Ground-state phase diagram of the hard-core lattice gas on the hexagonal lattice of chains

The infinite hexagonal lattice of chains consists of the integer points (x, y, z), with metric R² = 3x² + 3xy + 3y² + 2z². Each site has an occupation n = 0 or 1, and H = Σ V nᵢnⱼ − Σ μ nᵢ, counting each pair once, with couplings labelled by symmetry class. No two particles may form a pair of class 1, 2, 3 or 4.

class | R² | example | pairs per site
1 | 2 | (0,0,0) to (0,0,1) | 1
2 | 3 | (0,0,0) to (1,0,0) | 3
3 | 5 | (0,0,0) to (1,0,1) | 6
4 | 8 | (0,0,0) to (0,0,2) | 1
5 | 9 | (0,0,0) to (1,1,0) | 3
6′ | 11 | (0,0,0) to (1,1,1), Δz = ±1 | 6

Bound the ground-state energy per site, E₀, for all real V₅, V₆′ and μ.

With spatial averages θ = ⟨n⟩ and P = ⟨nᵢnⱼ⟩, the energy per site is E = −μθ + 3V₅P₅ + 6V₆′P₆′. An inequality that holds in every state of a small cluster can be averaged over all the cluster's symmetry images. That makes it a linear constraint on these moments in any configuration, periodic or not. Below, a, b, c, … are the values on a cluster's sites, in order, and brackets give the classes of their pairs.

On the 4-site cluster a (0,0,−1), b (0,0,0), c (1,1,0), d (0,0,1) [ab, ad, bd excluded; bc in class 5; ac, cd in 6′], the integer N = a+b−c+d has ⟨N⟩ = 2θ and ⟨N²⟩ = 4θ − 2P₅ − 4P₆′, so N(N−1) ≥ 0 gives L₁ = θ − P₅ − 2P₆′ ≥ 0.
On the 18-site cluster a (0,0,0), b (1,0,0), c (2,0,0), d (0,1,0), e (1,1,0), f (1,−1,1), g (2,−1,1), k (0,0,1), l (1,0,1), m (2,0,1), o (0,1,1), p (1,1,1), r (0,2,1), s (0,0,2), t (1,0,2), u (2,0,2), v (0,1,2), w (1,1,2), add these lines, whose means follow the arrows:
  f + g − (a + c + d + e + k + m + s + u + v + w) − 2(l + o + p + r) → −16θ
  2lr + ae + cd + kp + mo + sw + uv − (fm + gk) → 6P₅
  ap + co + ou + ps − (ag + cf + fu + gs) → 0, in class 6′
  av + cw + ds + eu − (bv + bw + dt + et) → 0, in a further class 6, with R² = 11
  kr + mr − (fp + go) → 0, in a further class 7, with R² = 12
  ar + cr + rs + ru − (dg + ef + fw + gv) → 0, in a further class 8, with R² = 14
Over 164 allowed states the least sum is −2, so L₂ = 1 − 8θ + 3P₅ ≥ 0.
On a (0,0,−1), b (0,−1,0), c (1,−1,0), d (−1,0,0), e (0,0,0), f (1,0,0), g (−1,1,0), k (0,1,0), l (0,−1,1), m (1,−1,1), o (−1,0,1), p (0,0,1), r (1,0,1), s (−1,1,1), t (0,1,1), u (1,1,1), v (0,0,2), w (1,0,2), β (0,1,2), add:
  −(b + c + d + f + g + k + l + o + r + t) − 2(a + e + p) → −16θ
  bg + cd + ck + fg → 4P₅
  co + gl → 2P₆′
  al + ao + ar + at − (cv + cw + gv + gβ) → 0, in class 6
  2cg − (mu + su) → 0, in class 7
  2au − (cβ + gw) → 0, in a further class 9, with R² = 17
Over 204 allowed states the least sum is −2, so L₃ = 1 − 8θ + 2P₅ + P₆′ ≥ 0.
On a cluster of 24 sites, optimized weights (not listed), checked on all 693 allowed states, give L₄ = 2 − 15θ + 9P₅ − 6P₆′ ≥ 0.

These, with the obvious P₅ ≥ 0 and P₆′ ≥ 0, enclose a polytope with 6 vertices. As E is linear, its least value at a vertex bounds E₀ from below.

vertex | k with Lₖ = 0 | θ | P₅ | P₆′ | E
I | 1 | 0 | 0 | 0 | 0
II | 1, 3 | 1/6 | 1/6 | 0 | (3V₅ − μ)/6
III | 1, 2, 3, 4 | 1/7 | 1/21 | 1/21 | (V₅ + 2V₆′ − μ)/7
IV | 2, 4 | 1/8 | 0 | 1/48 | (V₆′ − μ)/8
V | 2, 3 | 1/8 | 0 | 0 | −μ/8
VI | 1, 4 | 1/9 | 0 | 1/18 | (3V₆′ − μ)/9

Periodic structures realize these:
I: the empty lattice.
II: particles only where 2x − 2y − z ≡ 0 mod 6 (6-site cell, space group R-3m).
III: particles only where 3x − y + 2z ≡ 0 mod 7 (7-site cell, space group C2/m).
IV: particles only where 4x + y − 2z ≡ 0 mod 8 (8-site cell, space group C2/m).
V: particles only at (0,0,0), with periods (1,0,2), (−1,0,2), (0,2,0) (8-site cell, space group Fmmm).
VI: particles only at (0,0,0), with periods (2,−1,−1), (1,1,1), (1,−2,1) (9-site cell, space group R-3m).

As all 6 are realized, the bound is always exact. A realized vertex is a ground state wherever no adjacent vertex (in brackets) is lower:
I: 3V₅ ≥ μ (II), μ ≤ 0 (V), 3V₆′ ≥ μ (VI).
II: μ ≥ 3V₅ (I), 12V₆′ + μ ≥ 15V₅ (III), μ ≥ 12V₅ (V).
III: 15V₅ ≥ 12V₆′ + μ (II), μ ≥ 8V₅ + 9V₆′ (IV), μ ≥ 8V₅ + 16V₆′ (V), 3V₆′ + 2μ ≥ 9V₅ (VI).
IV: 8V₅ + 9V₆′ ≥ μ (III), V₆′ ≤ 0 (V), 15V₆′ + μ ≥ 0 (VI).
V: μ ≥ 0 (I), 12V₅ ≥ μ (II), 8V₅ + 16V₆′ ≥ μ (III), V₆′ ≥ 0 (IV).
VI: μ ≥ 3V₆′ (I), 9V₅ ≥ 3V₆′ + 2μ (III), 15V₆′ + μ ≤ 0 (IV).

The last table starts from the box in which each moment has its own range, and admits the Lₖ by cluster size. It counts the region's vertices and those that a structure realizes. The searches whose results were kept took 0.8 s, with candidate clusters and inequalities already listed.

inequalities | vertices | realized | relative volume
none | 8 | 1 | 4490
up to 4 sites | 4 | 1 | 374
up to 18 sites | 4 | 2 | 1.17
up to 19 sites | 5 | 4 | 1.02
up to 24 sites | 6 | 6 | 1.00